An electron in a plane with charges 1 and −0.25 at a separation of 0.25: a lower bound from the local energy, built term by term

An electron moves in the xz plane around two fixed point charges on the z axis: A, of charge 1, at z = −0.125, and B, of charge −0.25, at z = 0.125. Its distances are a from A and b from B. E is the ground-state energy. In atomic units, without the constant Coulomb energy between A and B,
  H = −∇²/2 + V, with V = 1/(4b) − 1/a.
A large variational calculation gives E ≈ −1.30033 (computed), and the continuum starts at 0. The task is to prove a lower bound without a basis set.

Use the elliptic coordinates λ = 4(a + b) and μ = 4(a − b), and let p = λ² − μ², so that λ ≥ 1, −1 ≤ μ ≤ 1 and V = 10μ/p − 6λ/p. The lowest state is unique and has no nodes, so it is a function of λ and μ. With Δ = ∇²,
  |∇λ|² = 64(λ² − 1)/p, |∇μ|² = 64(1 − μ²)/p, ∇λ·∇μ = 0, Δλ = 64λ/p, Δμ = −64μ/p.

The local energy of φ = exp(−S) is
  W = Hφ/φ = V + ΔS/2 − |∇S|²/2.
For any state ψ of this form, integration by parts gives ⟨ψ|H − W|ψ⟩ = ∫|∇ψ − ψ∇φ/φ|²/2 ≥ 0, so E ≥ inf W (Barta's inequality). Here S must be finite inside the region. It may have cusps, but no kink across a line, which would add a delta function to W. W is concave in the coefficients of S, so optimizing them is a convex problem with one constraint for each configuration, and only a few constraints are active. Adding a multiple of f to S changes W at the rate Δf/2 − ∇S·∇f. It can raise the best bound by at most its coefficient times the sum of these rates, weighted by the active constraints' Lagrange multipliers. Limits are for ε → 0⁺. Where W diverges, the constraint is that its leading coefficient is not negative, and the rates are those of that coefficient. The rates use the printed coefficients. Multipliers and optimized values are only computed. The multipliers add up to 1, apart from those where W diverges, and negligible ones are left out. “Proved” means that W ≥ the bound, with its denominators cleared, was verified rigorously for all configurations by Bernstein subdivision. Proved bounds are rounded down, and the gaps and their percentages come from the bounds and E as printed.

Start with S = αλ + βμ, for which
  W = −32α²(λ² − 1)/p − 32β²(1 − μ²)/p + 2(16α − 3)λ/p + 2(5 − 16β)μ/p.
With β = 0.28 and α = 0.225, E ≥ −1.62 is proved, which leaves a gap of 0.32 to the computed E.
At the optimum, the active constraints are:
  (1) λ = 1/ε + 1, μ = 1 (far away, on the axis, on the side of B): W → −32α², multiplier 0.74
  (2) λ = 1, μ = −0.45 (between A and B, 0.069 from A): W = −32β² + 12800α/319 + 5760β/319 − 4200/319, multiplier 0.26
Constraint (2) lies on λ = 1, where
  W = −32β² + 2(16α − 3)/(1 − μ²) + 2(5 − 16β)μ/(1 − μ²).

Each new term comes from a scan of simple ones, with constants sized from the variational wave function. Every candidate in turn is added, with all the coefficients roughly optimized, and one is picked by how much of the gap it closes, with a penalty for a long Δf. The other candidates shown are sampled afterwards, favouring those that gain, but leaving out any that beat it or nearly tie. Pairs of the candidates shown are tried too, though some may be skipped. A pair is kept only if it looks clearly better than those tried that include the term picked and have no tiny coefficient. The search also tries dropping a term that it added earlier, or changing any constant in it. These tries are reported only when they are adopted.

Round 1. About 50 candidates are tried for a term γf, including these:
  f = μ/(2 + λ), Δf = (−64μ/(2 + λ) − 64λμ/(2 + λ)² + 128μ(λ² − 1)/(2 + λ)³)/p.
  f = ln(2 + λ), Δf = (64λ/(2 + λ) − 64(λ² − 1)/(2 + λ)²)/p.
  f = ln(20 + λ), Δf = (64λ/(20 + λ) − 64(λ² − 1)/(20 + λ)²)/p.
  f = ln(10 + λ² − μ²), Δf = (256(λ² − μ² − λ⁴ + μ⁴)/(10 + λ² − μ²)² − 256(1 − λ² − μ²)/(10 + λ² − μ²))/p.
  f = μ⁶, Δf = 384(5μ⁴ − 6μ⁶)/p.
With all the coefficients optimized again:
  f | rates at (1), (2) | weighted sum | best γ | bound
  μ/(2 + λ) | 0, 2.1 | 0.55 | 0.18 | −1.53
  ln(2 + λ) | 0, 13 | 3.4 | 0.064 | −1.41
  ln(20 + λ) | 0, 1.9 | 0.49 | 1.5 | −1.44
  ln(10 + λ² − μ²) | 0, 1.3 | 0.34 | 0.039 | −1.60
  μ⁶ | 0, 39 | 10 | 0.0011 | −1.60
Keep ln(2 + λ), so that S = αλ + βμ + γ ln(2 + λ).
With γ = 0.06, β = 0.28 and α = 0.2094, E ≥ −1.416 is proved, which leaves a gap of 0.12.
At the optimum, the active constraints are:
  (1) λ = 4, μ = −0.45 (0.44 from A): multiplier 0.89
  (2) λ = 1, μ = −0.45 (between A and B, 0.069 from A): multiplier 0.11

Round 2. About 50 candidates are tried for a term δf, including these:
  f = ln(λ), Δf = 64/(λ²p).
  f = ln(10 + λ² − μ²).
  f = 1/λ, Δf = 64(1/λ − 2/λ³)/p.
  f = μ/(2 + λ).
  f = ln(4 − μ), Δf = (64μ/(4 − μ) − 64(1 − μ²)/(4 − μ)²)/p.
  f = λμ, Δf = 0.
  f = μ², Δf = 128(1 − 2μ²)/p.
With all the coefficients optimized again:
  f | rates at (1), (2) | weighted sum | best δ | bound
  ln(λ) | −3.2, 40 | 1.6 | 0.0031 | −1.407
  ln(10 + λ² − μ²) | −2.3, 1.3 | −1.9 | −0.0040 | −1.405
  1/λ | 1.3, −40 | −3.2 | −0.0014 | −1.408
  μ/(2 + λ) | −0.191, 2.05 | 0.056 | no gain (meaning under about 1% of what is left to gain)
  ln(4 − μ) | −0.083, −1.6 | −0.25 | −0.42 | −1.309
  λμ | 2.4, −18 | 0.16 | no gain
  μ² | 3.2, 64 | 9.9 | 0.011 | −1.323
Keep ln(4 − μ), so that S = αλ + βμ + γ ln(2 + λ) + δ ln(4 − μ).
With δ = −0.415, γ = 0.043, β = 0.2022 and α = 0.2012, E ≥ −1.3095 is proved, which leaves a gap of 0.0092.
At the optimum, the active constraints are:
  (1) λ = 4.1, μ = −0.61 (0.44 from A): multiplier 0.939
  (2) λ = 1, μ = −0.62 (between A and B, 0.048 from A): multiplier 0.06
  (3) λ = 4, μ = 1 (on the axis, 0.38 from B): multiplier 0.001
  (4) λ = 1 + ε, μ = 1 (at B): εW → 16α − 16β + 16γ/3 + 16δ/3 + 2, multiplier 0.08
Constraint (3) lies on μ = 1, where
  W = 32γλ/((2 + λ)(λ² − 1)) − 32γ/(2 + λ)² − 2(48β − 16δ − 15)/(3(λ² − 1)) + 2(16α − 3)λ/(λ² − 1) − 32(α + γ/(2 + λ))².

Round 3. About 50 candidates are tried for a term ηf, including these:
  f = μ²/(0.5 + μ²), Δf = (128(1 − 2μ²)/(0.5 + μ²) + 128(6μ⁴ − 5μ²)/(0.5 + μ²)² + 512(μ⁴ − μ⁶)/(0.5 + μ²)³)/p.
  f = μ².
  f = ln(10 + λ² − μ²).
  f = μ³, Δf = 192(2μ − 3μ³)/p.
With all the coefficients optimized again:
  f | rates at (1), (2), (3), (4) | weighted sum | best η | bound
  μ²/(0.5 + μ²) | −1.5, −41, −0.95, −7.1 | −4.4 | −0.00027 | −1.3082
  μ² | 1.9, 47, −4.3, −32 | 2.0 | 0.0024 | −1.3049
  ln(10 + λ² − μ²) | −2.2, 4.9, −2.1, 6.4 | −1.3 | −0.0023 | −1.3067
  μ³ | −3.9, −100, −6.4, −48 | −14 | −0.00034 | −1.3056
Keep μ², so that S = αλ + βμ + γ ln(2 + λ) + δ ln(4 − μ) + ημ².
With η = 0.0024, δ = −0.339, γ = 0.042, β = 0.2221 and α = 0.20091, E ≥ −1.3049 is proved, which leaves a gap of 0.0046.
At the optimum, the active constraints are:
  (1) λ = 4.1, μ = −1 (on the axis, 0.39 from A): multiplier 0.85
  (2) λ = 1, μ = −0.12 (between A and B, 0.11 from A): multiplier 0.1
  (3) λ = 4, μ = 1 (on the axis, 0.38 from B): multiplier 0.05
  (4) λ = 1 + ε, μ = 1 (at B): εW → 16α − 16β + 16γ/3 + 16δ/3 − 32η + 2, multiplier 0.049
  (5) λ = 1, μ = ε − 1 (at A): εW → 16α + 16β + 16γ/3 − 3.2δ − 32η − 8, multiplier 0.041
Constraint (1) lies on μ = −1, where
  W = 32γλ/((2 + λ)(λ² − 1)) − 32γ/(2 + λ)² + 2(80β − 16δ − 160η − 25)/(5(λ² − 1)) + 2(16α − 3)λ/(λ² − 1) − 32(α + γ/(2 + λ))².

Round 4. About 45 candidates are tried for a term ζf, including these:
  f = μ²/(20 + λ), Δf = (128(1 − 2μ²)/(20 + λ) − 64λμ²/(20 + λ)² + 128μ²(λ² − 1)/(20 + λ)³)/p.
  f = 1/λ², Δf = 128(2/λ² − 3/λ⁴)/p.
  f = ln(100 + λ² − μ²), Δf = (256(λ² − μ² − λ⁴ + μ⁴)/(100 + λ² − μ²)² − 256(1 − λ² − μ²)/(100 + λ² − μ²))/p.
  f = ln(λ).
  f = 1/(2 + μ), Δf = (64μ/(2 + μ)² + 128(1 − μ²)/(2 + μ)³)/p.
With all the coefficients optimized again:
  f | rates at (1), (2), (3), (4), (5) | weighted sum | best ζ | bound
  μ²/(20 + λ) | −0.15, 3.2, −0.16, −1.6, −1.6 | 0.041 | no gain
  1/λ² | 0.82, −65, 0.90, −32, −32 | −8.6 | −0.00033 | −1.3030
  ln(100 + λ² − μ²) | 0.073, −0.028, 0.11, 0.64, 0.64 | 0.12 | 0.024 | −1.3025
  ln(λ) | −3.1, 32, −3.2, 16, 16 | 1.8 | 0.0020 | −1.3020
  1/(2 + μ) | −2.0, 14, 0.24, 1.8, −16 | −0.86 | −0.00080 | −1.3044
Keep ln(λ), so that S = αλ + βμ + γ ln(2 + λ) + δ ln(4 − μ) + ημ² + ζ ln(λ).
With ζ = 0.002, η = 0.0024, δ = −0.3397, γ = 0.035, β = 0.22191 and α = 0.20142, E ≥ −1.30204 is proved, which leaves a gap of 0.0017.

In all, S = 0.20142λ + 0.22191μ + 0.035 ln(2 + λ) − 0.3397 ln(4 − μ) + 0.0024μ² + 0.002 ln(λ)
gives E ≥ −1.30204. The gap is 0.53% of the first one, and 0.13% of the binding energy. Optimized, all the terms give −1.30197, and leaving out one that was added earlier would give:
  without ln(2 + λ): −1.338
  without ln(4 − μ): −1.320
  without μ²: −1.3064